The C5–C7 spin correlation in p-xylylene from density matrices under an energy cap

p-Xylylene, C₈H₈, is the planar ring C(CH₂)–CH–CH–C(CH₂)–CH–CH, numbered 1 to 6 in that order, with C7 on C1 and C8 on C4. The ring atoms lie on a circle in the yz plane, with z pointing from its centre to C1 and numbers increasing from +z towards +y, and outside bonds are radial (120° angles within substituents). Its bonds, and their symmetric copies, are C1–C2 = 1.46, C2–C3 = 1.36, C1–C7 = 1.36 and C–H = 1.09 Å. Ĥ is the Coulomb Hamiltonian of 8 π electrons (48 more are frozen) in 8 orbitals: π₁² π₂² π₃² π₄² of Hartree–Fock (RHF) in cc-pVDZ, and the 4 virtual π combinations closest to the STO-3G space. Its rounded integrals define a finite-basis problem, not the continuum one. Energies are in mEh, with totals counted from E(RHF) = −307.572 Eh. The Fock levels are π₁ −508 (17% each on C1 and C4), π₂ −406 (25% each on C1 and C4), π₃ −363, π₄ −267 (27% each on C7 and C8), π₅ 145 (25% each on C7 and C8), π₆ 267, π₇ 329 (27% each on C1 and C4) and π₈ 476 (18% each on C1 and C4). Percentages are uncertified weights of orbitals on atoms and, below, of vectors in excitations i → a of the RHF determinant (only the largest are listed).

ψ is the lowest of 480 ¹Ag states (in D₂h), and A is the C5–C7 spin correlation, the scalar product of the π spins on the two atoms, averaged over its D₂h images. Operators are projected on these states. Atomic orbitals are the valence STO-3G functions, projected on the active orbitals and Löwdin-orthogonalized. Enclose ⟨A⟩ in ψ by semidefinite programs over the 334 elements of the one- and two-electron density matrices, given the electron number N, the spin S and an upper bound U on the energy. Bounds are rounded outwards. Widths are taken from the printed bounds; other table entries, intermediate steps and diagnostics use unrounded values.

On the ¹Ag states, verified factorizations give A₋ = −0.5 ≤ A ≤ A₊ = 0.25. Every state has ⟨O†O⟩ ≥ 0 for O ~ aa (D), a†a† (Q) and a†a (G), and ⟨O†O + OO†⟩ ≥ 0 for aaa (T1) and a†aa (T2). For O ~ a†a that keep its spin and spatial symmetry, the eigenstate ψ also obeys 6 Brillouin equations ⟨[Ĥ, O]⟩ = 0 (B) and, being the lowest, stability, ⟨[O†, [Ĥ, O]]⟩ ≥ 0 (St). So ⟨A⟩ lies between the extremes of A over all density matrices that pass these tests and have ⟨Ĥ⟩ ≤ U; no gap is needed. With U = −101.81, from full CI, verified dual solutions give these intervals, whose widths are in units of 0.0383, the distance from RHF's −0.0274 to the uncertified true −0.0657:
conditions | largest block | seconds | energy ≥ | ⟨A⟩ | width
D and occupations ≤ 2 | 14 | 0.37 | −2027 | [−1.876, 1.126] | 78
DQ | 14 | 0.48 | −942 | [−0.938, 0.563] | 39
DQG | 20 | 1.2 | −115 | [−0.145, 0.002] | 3.8
DQG + B | 20 | 1.2 | −115 | [−0.143, 0.001] | 3.8
DQG + T1 + T2 | 144 | 30 | −102.18 | [−0.077, −0.055] | 0.57
DQG + T1 + T2 + B | 144 | 29 | −102.18 | [−0.076, −0.055] | 0.55

B removes under 3% of the DQG width. It cannot raise the energy bound, since the relaxed set is closed under orbital rotations. T1 and T2 take the distance from that bound to U from 13.19 to 0.37, for which a square-root law predicts a width of 0.147×√(0.37/13.19) ≈ 0.025; it is 0.022. Keeping occupations between 0 and 2, DQG + B gives [−0.157, 0.016] without D, [−0.150, 0.010] without Q and [−0.938, 0.563] without G.

On states of this N and S, with the squares O†O sorted by O's spin, the DQG certificates read, with rounded multipliers, A + 0.145 ⪰ 0.00298(U − Ĥ) + squares, whose mean in ψ includes 38% from triplet G, 30% from singlet G and 18% from singlet D; and 0.002 − A ⪰ 0.00245(U − Ĥ) + squares, whose mean in ψ includes 49% from singlet G, 37% from triplet G and 8.2% from singlet D. DQG's extreme one-electron density matrices (uncertified) differ most in:
element | at the minimum | in ψ | at the maximum
π₄ | 1.764 | 1.875 | 1.868
π₁–π₇ | −0.057 | 0.005 | 0.041
π₅ | 0.241 | 0.134 | 0.143
π₂–π₈ | −0.052 | 0.006 | 0.042
The minimum has |⟨[Ĥ, O]⟩| = 31 for the rotation of π₁ into π₇, and a violated doublet T2 condition, led by a†(π₂) a(π₃) a(π₅). The maximum has |⟨[Ĥ, O]⟩| = 33 for the rotation of π₂ into π₈, and a violated doublet T2 condition, led by a†(π₂) a(π₂) a(π₅).

Looser caps give these intervals, beside the extremes over genuine states under the same cap:
cap U | all ¹Ag states (uncertified) | DQG | DQG + B | DQG + B + St
none | – | [−0.613, A₊] | [−0.613, A₊] | [−0.613, A₊]
0 (RHF) | [−0.261, 0.079] | [−0.299, 0.113] | [−0.296, 0.112] | [−0.296, 0.112]
−92.6 (CISD) | [−0.120, −0.017] | [−0.168, 0.021] | [−0.166, 0.019] | [−0.166, 0.019]
−101.81 (full CI) | [−0.0667, −0.0647] | [−0.145, 0.002] | [−0.143, 0.001] | [−0.143, 0.001]

The RHF value, −0.0274, is first excluded by DQG + T1 + T2, and DQG + T1 + T2 + B proves that correlation in this space lowers ⟨A⟩ by 0.027 to 0.049. ⟨A⟩ is negative, as DQG + T1 + T2 is the first to prove.